Lehmann's bounds on three ¹A₁ levels of BeHe₂⁶⁺ (isosceles triangle with apex angle 150°, R = 1 bohr)

Two electrons move in the continuum around fixed nuclei: He(1) and He(2) are each a distance R from Be, at an angle of 150°, where R = 1. In atomic units Ĥ = h₁ + h₂ + 1/r₁₂, with h = −∇²/2 − 2/r_He(1) − 4/r_Be − 2/r_He(2). Energies omit the nuclear repulsion, 2·8/1 + 4/1.9319 ≈ 18.071. The point group is C2v, with He(1) at (0, 0.97, −0.13), Be at (0, 0, 0.13) and He(2) at (0, −0.97, −0.13). In the sector ¹A₁ (totally symmetric), the levels are E₀ ≤ E₁ ≤ …, with each multiplet counted once. Enclose the lowest few together.

Energy bounds are rounded outwards (lower ones and ρ down, upper ones up), and certified gaps are rounded up. Heights above E₀ and their percentages come from the printed bounds.

The states of h below −2.51 are counted by the eigenvalues above 1 of its Birman–Schwinger kernel. Expanding that in 1518 Sturmians, with a bound on the rest, shows that eigenvalue number 15 is at most 0.973, so there are only 14: 7×a₁ + 3×b₂ + 3×b₁ + a₂. Gaussian orbitals |i⟩ approximate those, and 3×b₂ + 7×a₁ + 3×b₁ + a₂ more allow for correlation. Bounds on their residuals prove h ≥ Σ eᵢ|i⟩⟨i| − 2.51(1 − P), where P projects on all 28. These are the main ones used below, with their radius about the centre of charge, their mean inverse distance from each kind of centre (which shows where they sit) and their e:

orbital | √⟨r²⟩ | ⟨1/r_He(1)⟩ | ⟨1/r_Be⟩ | e
1a₁ | 0.452 | 1.02 | 3.97 | −12.034
2a₁ | 1.11 | 1.40 | 1.35 | −6.171
3a₁ | 1.1 | 0.84 | 1.23 | −5.002
4a₁ | 1.4 | 0.84 | 0.91 | −3.854
5a₁ | 1.8 | 0.61 | 0.72 | −2.965
6a₁ | 2.1 | 0.59 | 0.71 | −2.860
7a₁ | 2.3 | 0.52 | 0.66 | −2.610

Without repulsion a configuration has its bare energy, the sum of its e. A state with an electron outside P is only known to lie above −12.034 − 2.51 = −14.544, a ceiling on every bound from these orbitals. Bazley's projection restores part of the repulsion: by Cauchy–Schwarz, 1/r₁₂ is at least the operator that is (Q r₁₂ Q)⁻¹ on a set Q of configurations and 0 elsewhere, so that replacement lowers every level.

Alone in Q, a configuration is lifted by 1/⟨r₁₂⟩, which is less than its true ⟨1/r₁₂⟩, while the others stay at their bare energies. The lowest few are:

sector | configuration | bare | ⟨r₁₂⟩ | bare + 1/⟨r₁₂⟩ | ⟨1/r₁₂⟩
¹A₁ | (1a₁)² | −12.034 − 12.034 = −24.068 | 0.5524 | −22.26 | 2.48
¹A₁ | 1a₁ 2a₁ | −12.034 − 6.171 = −18.205 | 1.107 | −17.30 | 1.27
¹A₁ | 1a₁ 3a₁ | −12.034 − 5.002 = −17.036 | 1.050 | −16.08 | 1.26
¹A₁ | 1a₁ 4a₁ | −12.034 − 3.854 = −15.888 | 1.400 | −15.17 | 0.889
¹A₁ | 1a₁ 5a₁ | −12.034 − 2.965 = −14.999 | 1.713 | −14.42 | 0.721
¹A₁ | 1a₁ 6a₁ | −12.034 − 2.860 = −14.894 | 2.042 | −14.40 | 0.676
¹A₁ | 1a₁ 7a₁ | −12.034 − 2.610 = −14.644 | 2.167 | −14.18 | 0.653

That projection supplies a ρ ≤ Eₙ. Take the lowest n Ritz functions ψ of K correlated Gaussians, with upper bounds λ and residuals r = (Ĥ − λ)ψ. If their matrix of (Ĥ − x)(Ĥ − ρ) has k negative eigenvalues, then at least k levels lie between x and ρ, so Eₙ₋ₖ > x. That is Lehmann's bound. Even with half its kinetic energy, h is certified to stay above −22. So with T the electrons' kinetic energy and any s > 0, Ĥ + c ≥ (T + s)/2 for c = 44 + s/2. Dividing the product by Ĥ + c gives a weighted bound, in which (ρ + c)μ takes the place of ‖r‖² when x is near λ, for a certified μ ≥ 2⟨r|(T + s)⁻¹|r⟩. For comparison, "one by one" estimates the gap from applying that to single functions from the top down, each taking as its ρ the better of the result for the level above and Bazley's bound on it.

¹A₁ has 14·15/2 (a₁⊗a₁) + 6·7/2 (b₂⊗b₂) + 6·7/2 (b₁⊗b₁) + 2·3/2 (a₂⊗a₂) = 150 configurations. With Q made from the lowest orbitals:

orbitals | size of Q | E₀ ≥ | E₁ ≥ | E₂ ≥ | E₃ ≥
1 | 1 | −22.258 | −18.205 | −17.036 | −15.888
2 | 2 | −22.251 | −18.205 | −17.036 | −15.888
3 | 4 | −22.180 | −17.222 | −17.036 | −15.888
4 | 5 | −22.176 | −17.221 | −17.036 | −15.888
6 | 12 | −22.152 | −17.217 | −16.067 | −15.158
9 | 18 | −22.148 | −17.216 | −16.063 | −15.158
14 | 41 | −22.125 | −17.178 | −16.017 | −15.154
21 | 83 | −22.099 | −17.141 | −15.996 | −15.104
28 | 150 | −21.924 | −17.047 | −15.920 | −15.082

Take n = 3, ρ = −15.082, s = 10 and c = 49. In brackets is each Ritz value's gap to its weighted lower bound, with both rounded outwards:

K | λ₀ | λ₁ | λ₂ | seconds
12 | −21.628 (4.382) | −16.787 (6.038) | −15.672 (6.174) | 0.3
24 | −21.715 (0.290) | −16.930 (2.457) | −15.823 (2.693) | 0.6
48 | −21.736 (0.042) | −16.968 (0.290) | −15.867 (0.779) | 1.7
96 | −21.7390 (0.0052) | −16.974 (0.041) | −15.875 (0.140) | 5.4
192 | −21.73940 (0.00085) | −16.9755 (0.0054) | −15.876 (0.019) | 21
384 | −21.73945 (0.00011) | −16.97570 (0.00085) | −15.8766 (0.0033) | 99

At K = 384, the certified gaps compare with the estimates from the matrix's diagonal alone:

level | ‖r‖²/(ρ − λ) | unweighted gap | μ(ρ + c)/(ρ − λ) | weighted gap | one by one
E₀ | 1.99/6.65745 ≈ 0.30 | 0.31 | 2.07×10⁻⁵·33.918/6.65745 ≈ 0.00011 | 0.00011 | 0.00014
E₁ | 1.82/1.89370 ≈ 0.96 | 0.98 | 4.68×10⁻⁵·33.918/1.89370 ≈ 0.00084 | 0.00085 | 0.0014
E₂ | 1.38/0.7946 ≈ 1.7 | 1.8 | 7.50×10⁻⁵·33.918/0.7946 ≈ 0.0032 | 0.0033 | 0.0032

level | leading configurations (uncertified) | best enclosure | height above E₀
E₀ | (1a₁)² 98% | [−21.73956, −21.73945] | —
E₁ | 1a₁ 2a₁ 96% | [−16.97655, −16.97570] | [4.76290, 4.76386] (±0.010%)
E₂ | 1a₁ 3a₁ 96% | [−15.8799, −15.8766] | [5.85955, 5.86296] (±0.029%)